Jaynes–Cummings–Hubbard model on the chain of linked triangles at filling 1/2

Each site of the infinite chain of linked triangles (each triangle has a base AA and a tip B, and a link joins each base to the next) holds any number of photons a, and one two-level atom with lowering operator σ, so that n = a†a + σ†σ counts excitations. An A site (2/3 of all) has 1 tip bond, 1 base bond and 1 link bond, and a B site has 2 tip bonds.
H = −Σ_tip K_ij − ¼ Σ_base K_ij − 0.1 Σ_link K_ij + Σ u_i, with K_ij = a_i†a_j + h.c. and u = −20σ†σ − 20(a†σ + σ†a).
Bound e, the lowest energy per site at mean density ⟨n⟩ = 1/2.

Bounds and percentage ranges are rounded outwards (lower ends down, upper ends up), and the tail's coefficients down. Gaps and other percentages come from the printed numbers.

Anderson's bound writes H as a sum of overlapping cluster Hamiltonians h, each at least its lowest level. A chemical potential handles the density: replacing u by v = u + 32.4n shifts e by 16.2. Each h conserves N = Σ n, so small N can be diagonalized (levels at or near the minimum are rounded down, to certified floors). For the tail of large N, h is bounded by a sum of one-site floors, since ±K_ij ≤ n_i + n_j, and a tangent to the lower polariton, −10 − √(100 + 400n), gives u ≥ −4761/196 − (400/49)n.
A tip bond, from A to B, has h = −K₁₂ + (20/27)v₁ + ½v₂. For N = 0…2 the lowest levels are 0, −0.25963, 0.0013. For whole n the floor is 16.953n − 17.994 ≥ 10n − 17.994 on A and 11.118n − 12.146 ≥ 10n − 12.146 on B, so h ≥ 10N − 30.14, which is at least −0.14 from N = 3 on.
A base bond has h = −¼K₁₂ + (5/27)(v₁ + v₂). For N = 0…2 the lowest levels are 0, −0.06335, 0.005. For whole n the floor is 4.2382n − 4.4983 ≥ 3n − 4.4983 on each end, so h ≥ 3N − 8.9966, which is at least 0.0034 from N = 3 on.
A link bond has 0.4 times the h of a base bond.
So e ≥ −16.2 + 2/3 × (−0.25963) + 1/3 × (−0.06335) + 1/3 × (−0.02534) ≥ −16.4027.

Trial states bound e from above. The best Gutzwiller product of one-site states that was found has probabilities P(0), P(1), … ≈ 0.502, 0.498, <0.001, … with |⟨a⟩| = 0.28 and |⟨σ⟩| = 0.43 on A, and 0.497, 0.503, <0.001, … with |⟨a⟩| = 0.28 and |⟨σ⟩| = 0.43 on B. From its unrounded amplitudes, on-site energy −16.1738 and hopping −0.121 give e ≤ −16.2948. Products of clusters of 2 sites, holding 1/2 of the tip bonds and 1/2 of the link bonds, give −16.3098. Matrix-product states of bond dimension 2, 4, 8 and 12 give −16.3321, −16.3332, −16.3332 and −16.3332.

In the table, a cluster's bonds first have equal weights within a class, each with its share of its ends. Then each u, n and bond gets its own weight. The chemical potential is optimized for every entry. Sectors up to the listed N (lower for a row's smaller clusters) are certified one by one, on symmetric states, which hold the lowest level by Perron–Frobenius. A star is all the bonds at one site. A double star is a bond and every bond that touches it. A star's rim is the bonds among its tips. 'With all neighbours' adds every adjacent site, and all bonds among them. An asterisk means that the tail's floor is reached, so a higher N could do better. Gaps from the reweighted bounds to −16.3332 are relative to T = 0.161, the size of the hopping energy in the matrix-product state.
clusters | sites | N ≤ | states in the largest sector | e ≥ (equal) | e ≥ (reweighted) | gap | seconds
bonds | 2, 2, 2 | 18 | 72 | −16.4027 | −16.4027 | 43% | 0.3
pairs of adjacent bonds of one class + base bonds + link bonds | 3, 2, 2 | 5 | 56 | −16.3507 | −16.3507 | 11% | 0.2
triangles + link bonds | 3, 2 | 5 | 56 | −16.3403 | −16.3402 | 4.3% | 0.1
stars | 4, 3 | 12 | 4672 | −19.8284* | −16.3402 | 4.3% | 2
stars with their rims | 4, 3 | 12 | 4672 | −21.6678* | −16.3376 | 2.7% | 3
triangles with all neighbours | 5 | 15 | 34614 | −29.2550* | −16.3363 | 1.9% | 29
double stars | 4, 5, 6 | 13 | 104910 | −29.1870* | −16.3366 | 2.1% | 78
bonds with all neighbours | 4, 5, 6 | 13 | 104910 | −25.5879* | −16.3356 | 1.5% | 78

For the bonds with all neighbours, leaving the weights of n, of u or of the bonds unoptimized gives −24.4699, −17.1383 or −16.3365. With all weights free, also making equivalent sites agree on every P(n) up to n = 4 adds nothing visible. Thus −16.3356 ≤ e ≤ −16.3332, and the Gutzwiller bound is too high by 23% to 26% of T.

With the hopping scaled by s, using reweighted stars with their rims:
s | e ≥ | Gutzwiller e ≤
1/4 | −16.2181 | −16.2077
1/2 | −16.2569 | −16.2359
3/4 | −16.2967 | −16.2649
5/4 | −16.3796 | −16.3255
3/2 | −16.4226 | −16.3571
2 | −16.5121 | −16.4231
As e is concave in s, the true hopping energy at s = 1 is at least (−16.4226 + 16.3332)/0.5 = −0.1788 and at most (−16.3332 + 16.2181)/0.75 < −0.1534.